26 free fermions in a polyomino of 13 squares

· A B C D E
· F G H I ·
J K L M · ·

A to M are unit squares. Spinless fermions fill the lowest 26 levels λₙ of the continuum −∇² in their union, which has hard walls. Bound each level and the total energy. Which level is sin πx sin πy?

Bounds are rounded outwards (lower ones down, upper ones up). Gaps and percentages come from the printed bounds.

With area 13, the Li–Yau bound on the sum is 2π×26²/13 ≥ 326.7. Cutting the region into rectangles, and freeing each side that isn't entirely wall, lowers every level. A rectangle's levels are π² times the sum of (half-waves/length)² along x and y:

piece | size | hard on | levels/π²
ABCDFGHI | 4×2 | left, top | (1/8)² + (1/4)² = 5/64; (3/8)² + (1/4)² = 13/64; (5/8)² + (1/4)² = 29/64; (1/8)² + (3/4)² = 37/64; (3/8)² + (3/4)² = 45/64; (7/8)² + (1/4)² = 53/64; (5/8)² + (3/4)² = 61/64; (7/8)² + (3/4)² = 85/64; (9/8)² + (1/4)² = 85/64; (1/8)² + (5/4)² = 101/64; (3/8)² + (5/4)² = 109/64; (9/8)² + (3/4)² = 117/64; (5/8)² + (5/4)² = 125/64; (11/8)² + (1/4)² = 125/64; (7/8)² + (5/4)² = 149/64; (11/8)² + (3/4)² = 157/64; (13/8)² + (1/4)² = 173/64; too high: (9/8)² + (5/4)² = 181/64
E | 1×1 | right, bottom, top | (1/2)² + 1 = 5/4; too high: (3/2)² + 1 = 13/4
JKLM | 4×1 | left, right, bottom | (1/4)² + (1/2)² = 5/16; (1/2)² + (1/2)² = 1/2; (3/4)² + (1/2)² = 13/16; 1 + (1/2)² = 5/4; (5/4)² + (1/2)² = 29/16; (1/4)² + (3/2)² = 37/16; (1/2)² + (3/2)² = 5/2; (3/2)² + (1/2)² = 5/2; too high: (3/4)² + (3/2)² = 45/16

Hard partitions raise every level:

piece | size | levels/π²
ABCFGHKLM | 3×3 | (1/3)² + (1/3)² = 2/9; (1/3)² + (2/3)² = 5/9; (2/3)² + (1/3)² = 5/9; (2/3)² + (2/3)² = 8/9; (1/3)² + 1 = 10/9; 1 + (1/3)² = 10/9; (2/3)² + 1 = 13/9; 1 + (2/3)² = 13/9; (1/3)² + (4/3)² = 17/9; (4/3)² + (1/3)² = 17/9; 1 + 1 = 2; (2/3)² + (4/3)² = 20/9; (4/3)² + (2/3)² = 20/9; 1 + (4/3)² = 25/9; (4/3)² + 1 = 25/9; (1/3)² + (5/3)² = 26/9; (5/3)² + (1/3)² = 26/9; (2/3)² + (5/3)² = 29/9; (5/3)² + (2/3)² = 29/9; (4/3)² + (4/3)² = 32/9; 1 + (5/3)² = 34/9; (5/3)² + 1 = 34/9; too high: (1/3)² + 2² = 37/9
DI | 1×2 | 1 + (1/2)² = 5/4; 1 + 1 = 2; 1 + (3/2)² = 13/4; too high: 2² + (1/2)² = 17/4
E, J | 1×1 | 1 + 1 = 2; too high: 1 + 2² = 5

Crouzeix–Raviart levels μₙ on triangles of diameter at most h give 1/λₙ ≤ 1/μₙ + (0.1893h)² (Liu). This proves λ₂₉ ≥ 35.6, which lets the Lehmann–Goerisch method turn 28 piecewise polynomial Ritz functions into lower bounds. Level by level, there are four lower bounds and two upper ones:

n | ≥ cut | ≥ enclosing 6×3 box | ≥ Liu | ≥ Lehmann | ≤ Ritz | ≤ partitioned
1 | 0.77 | 1.37 | 1.92 | 1.92835 | 1.92836 | 2.20
2 | 2.00 | 2.19 | 3.95 | 3.96686 | 3.96688 | 5.49
3 | 3.08 | 3.56 | 5.37 | 5.39459 | 5.39460 | 5.49
4 | 4.47 | 4.66 | 6.34 | 6.37741 | 6.37743 | 8.78
5 | 4.93 | 5.48 | 8.43 | 8.47751 | 8.47753 | 10.97
6 | 5.70 | 5.48 | 9.69 | 9.76841 | 9.76844 | 10.97
7 | 6.93 | 6.85 | 10.61 | 10.67077 | 10.67078 | 12.34
8 | 8.01 | 7.95 | 11.68 | 11.76386 | 11.76388 | 14.26
9 | 8.17 | 8.77 | 12.41 | 12.48594 | 12.48595 | 14.26
10 | 9.40 | 10.14 | 14.19 | 14.27942 | 14.27944 | 18.65
11 | 12.33 | 10.96 | 14.26 | 14.34526 | 14.34527 | 18.65
12 | 12.33 | 10.96 | 16.50 | 16.60408 | 16.60411 | 19.74
13 | 13.10 | 11.24 | 17.28 | 17.42912 | 17.42915 | 19.74
14 | 13.10 | 12.33 | 18.37 | 18.53863 | 18.53865 | 19.74
15 | 15.57 | 14.25 | 19.60 | 19.73920 | 19.73921 | 19.74
16 | 16.80 | 14.25 | 20.21 | 20.41043 | 20.41050 | 21.94
17 | 17.88 | 14.53 | 21.16 | 21.35787 | 21.35792 | 21.94
18 | 18.04 | 16.72 | 23.56 | 23.81369 | 23.81383 | 27.42
19 | 19.27 | 17.82 | 23.93 | 24.18105 | 24.18121 | 27.42
20 | 19.27 | 17.82 | 24.65 | 24.91763 | 24.91781 | 28.52
21 | 22.82 | 18.64 | 27.52 | 27.81198 | 27.81248 | 28.52
22 | 22.97 | 18.64 | 27.95 | 28.32259 | 28.32296 | 31.81
23 | 24.21 | 19.73 | 28.28 | 28.61598 | 28.61653 | 31.81
24 | 24.67 | 20.01 | 28.51 | 28.90112 | 28.90164 | 32.08
25 | 24.67 | 21.93 | 30.91 | 31.32936 | 31.33057 | 35.10
26 | 26.67 | 21.93 | 31.39 | 31.84860 | 31.85024 | 37.29

Below, bracketing sums the cut and partitioned columns, and the finer Liu row and the last row sum theirs. The other rows are separate runs. Rows with a polynomial degree use Lehmann–Goerisch and Ritz, on meshes that are plain or graded towards the re-entrant corners. Liu's totals are compared with the last upper bound.

method | size | total ≥ | total ≤ | gap/upper | time
bracketing | 3 and 4 pieces | 357 | 525 | 32% | –
Liu, h = 0.35 | 588 edges | 403.0 | – | 13% | 90 ms
Liu, h = 0.088 | 9840 edges | 458.6 | – | 1.0% | 2.0 s
degree 2 | 173 functions | no bound, as Ritz value 28 is 37.42 | 484.9 | – | 10 ms
degree 3 | 415 functions | 455.1 | 464.7 | 2.1% | 40 ms
degree 3, graded | 721 functions | 459.0 | 464.2 | 1.1% | 70 ms
degree 5, graded | 2951 functions | 463.2797 | 463.2854 | 0.0012% | 0.3 s

The function sin πx sin πy vanishes on every grid line, so 2π² = 19.739… is an exact level. Only the enclosure of λ₁₅ contains it, so it is that level, and simple. It has 13 nodal domains, where Courant's theorem allows 15.